Ranking seven arrangements of He₂H₂⁴⁺ at R = 2.5 bohr

Two electrons (three for doublets and quartets) move in the continuum around fixed charges Z = 2, 2, 1 and 1. In atomic units Ĥ is the sum of h = −∇²/2 − ΣZ/r for each electron and the Coulomb energies among the electrons and among the centres. With R = 2.5, the shapes are:
(a) H(1), He(1), He(2) and H(2) lie on a line in that order, with spacing R (D∞h)
(b) He(1), H(1), H(2) and He(2) lie on a line in that order, with spacing R (D∞h)
(c) He(1), H(1), He(2) and H(2) lie on a line in that order, with spacing R (C∞v)
(d) He(1), He(2), H(1) and H(2) lie on a line in that order, with spacing R (C∞v)
(e) He(1), H(1), He(2) and H(2) go round a square of side R (D2h, in the xy plane, with He(1) at (1.77, 0, 0) and H(1) at (0, 1.77, 0))
(f) H(1), He(1), H(2) and He(2) go round a rhombus of side R, whose angle at H(1) is 60° (D2h, in the xy plane, with H(1) at (2.17, 0, 0) and He(1) at (0, 1.25, 0))
(g) He(1), H(1), He(2) and H(2) go round a rhombus of side R, whose angle at He(1) is 60° (D2h, in the xy plane, with He(1) at (2.17, 0, 0) and H(1) at (0, 1.25, 0))
How are their lowest singlets, triplets, doublets and quartets ordered?

Bounds are rounded outwards (lower ones down, upper ones up). Widths come from the printed bounds.

Each shape's own Coulomb energy, and certified bounds on its lowest one-electron levels, are:

shape | centres' energy | lower bounds on the levels of h
(a) | 2·2/2.5 + 4/2.5 + 2·2/5 + 1/7.5 ≈ 4.133 | 1σg −3.486, 1σu −3.315, 2σg −1.941
(b) | 1/2.5 + 2·2/2.5 + 2·2/5 + 4/7.5 ≈ 3.333 | 1σg −2.8811, 1σu −2.8806, 2σg −2.1130
(c) | 3·2/2.5 + 1/5 + 4/5 + 2/7.5 ≈ 3.667 | 1σ −3.2088, 2σ −2.9517, 3σ −2.1871
(d) | 1/2.5 + 2/2.5 + 4/2.5 + 2·2/5 + 2/7.5 ≈ 3.867 | 1σ −3.426, 2σ −3.118, 3σ −2.073
(e) | 4·2/2.5 + 1/3.536 + 4/3.536 ≈ 4.614 | 1ag −3.423, 1b₃u −3.360, 2ag −2.378
(f) | 4·2/2.5 + 4/2.5 + 1/4.33 ≈ 5.031 | 1ag −3.732, 1b₂u −3.510, 1b₃u −2.415
(g) | 1/2.5 + 4·2/2.5 + 4/4.33 ≈ 4.524 | 1ag −3.3107, 1b₃u −3.2761, 2ag −2.5258

The electrons' repulsion is positive, so filling those levels gives a lower bound, called bare. Bazley's bound restores part of the repulsion, by the Cauchy–Schwarz inequality 1/r₁₂ ≥ (Q r₁₂ Q)⁻¹ on a set Q of orbital pairs. Correlated Gaussians give the upper bound. If that lies below Bazley's bound ρ on the next level of the same symmetry (or a later one, if several are treated together), their residual, weighted by the inverse kinetic energy, gives a third lower bound (Temple and Lehmann). The lowest singlet has no node and so is totally symmetric, while for other spins the lower bounds are taken over every symmetry and Gaussians are tried in the likeliest. The leading configurations' weights are uncertified. Energies below include the centres' own, unrounded. Each enclosure's width is divided by the difference between the table's highest and lowest upper bounds, and braces group overlapping enclosures.

singlet | lowest found | bare | Bazley | best enclosure | width
(a) | ¹Σg⁺ (1σg)² 70% | −2.839 | −2.304 | [−2.29542522, −2.29541983] | 0.0011%
(b) | ¹Σg⁺ (1σg)² 50% | −2.429 | −2.292 | [−2.28505123, −2.28504359] | 0.0015%
(c) | ¹Σ⁺ 1σ 2σ over 99% | −2.751 | −2.289 | [−2.2787251, −2.2786969] | 0.0057%
(d) | ¹Σ⁺ 1σ 2σ 54% | −2.986 | −2.327 | [−2.3084096, −2.3083552] | 0.011%
(e) | ¹Ag (1ag)² 58% | −2.232 | −1.873 | [−1.8697085, −1.8696743] | 0.0069%
(f) | ¹Ag (1ag)² 76% | −2.434 | −1.859 | [−1.84320943, −1.84319956] | 0.0020%
(g) | ¹Ag (1ag)² 54% | −2.098 | −1.816 | [−1.81113757, −1.81113238] | 0.0010%

So (d) < (a) < (b) < (c) < (e) < (f) < (g), with (d) the lowest of these by at least 0.01292998. Of 21 comparisons with the upper bounds, the bare bounds settle 8, Bazley's 20 and the best 21. Without the centres' energy the order is (f) < (e) < (a) < (g) < (d) < (c) < (b).

triplet | lowest found | bare | Bazley | best enclosure | width
(a) | ³Σu⁺ 1σg 1σu over 99% | −2.668 | −2.266 | [−2.2601789, −2.2601679] | 0.0022%
(b) | ³Σu⁺ 1σg 1σu over 99% | −2.429 | −2.292 | [−2.28504891, −2.28504329] | 0.0011%
(c) | ³Σ⁺ 1σ 2σ over 99% | −2.494 | −2.289 | [−2.2785997, −2.2785875] | 0.0024%
(d) | ³Σ⁺ 1σ 2σ over 99% | −2.678 | −2.277 | [−2.2648607, −2.2648479] | 0.0025%
(e) | ³B₃u 1ag 1b₃u over 99% | −2.169 | −1.867 | [−1.8642041, −1.8641919] | 0.0024%
(f) | ³B₂u 1ag 1b₂u over 99% | −2.212 | −1.791 | [−1.7804854, −1.7804728] | 0.0025%
(g) | ³B₃u 1ag 1b₃u over 99% | −2.064 | −1.815 | [−1.8095539, −1.8095425] | 0.0023%

So (b) < (c) < (d) < (a) < (e) < (g) < (f), with (b) the lowest of these by at least 0.00644359. Of 21 comparisons with the upper bounds, the bare bounds settle 12, Bazley's 19 and the best 21. Without the centres' energy the order is (f) < (e) < (a) < (g) < (d) < (c) < (b).

doublet | lowest found | bare | Bazley | best enclosure | width
(a) | ²Σu⁺ | −6.154 | −4.323 | [−4.24611, −4.24403] | 0.57%
(b) | ²Σu⁺ | −5.310 | −4.094 | [−4.085, −3.9942] | 25%
(c) | ²Σ⁺ | −5.703 | −4.291 | [−4.2172, −4.1981] | 5.2%
(d) | ²Σ⁺ | −6.104 | −4.297 | [−4.2187, −4.1922] | 7.3%
(e) | ²B₃u | −5.592 | −4.032 | [−3.96272, −3.95347] | 2.5%
(f) | ²B₂u | −5.944 | −4.097 | [−4.01398, −4.00673] | 2.0%
(g) | ²B₃u | −5.374 | −3.943 | [−3.8952, −3.8794] | 4.3%

So (a) < {(d), (c)} < {(b), (f)} < (e) < (g), with (a) the lowest of these by at least 0.02533. Of 21 comparisons with the upper bounds, the bare bounds settle 0, Bazley's 15 and the best 19. Without the centres' energy the order is (f) < (e) < (g) < (a) < (d) < (c) < (b).

quartet | lowest found | bare | Bazley | best enclosure | width
(a) | ⁴Σu⁺ | −4.609 | −3.496 | [−3.48664, −3.48132] | 1.1%
(b) | ⁴Σu⁺ | −4.542 | −3.835 | [−3.82327, −3.81886] | 0.87%
(c) | ⁴Σ⁺ | −4.681 | −3.714 | [−3.7099, −3.6921] | 3.5%
(d) | ⁴Σ⁺ | −4.751 | −3.757 | [−3.74638, −3.73713] | 1.8%
(e) | ⁴B₃u | −4.547 | −3.395 | [−3.38147, −3.37499] | 1.3%
(f) | ⁴B₁g | −4.627 | −3.336 | [−3.31677, −3.31232] | 0.88%
(g) | ⁴B₃u | −4.589 | −3.519 | [−3.50441, −3.50193] | 0.49%

So (b) < (d) < (c) < (g) < (a) < (e) < (f), with (b) the lowest of these by at least 0.07248. Of 21 comparisons with the upper bounds, the bare bounds settle 0, Bazley's 21 and the best 21. Without the centres' energy the order is (f) < (g) < (e) < (a) < (d) < (c) < (b).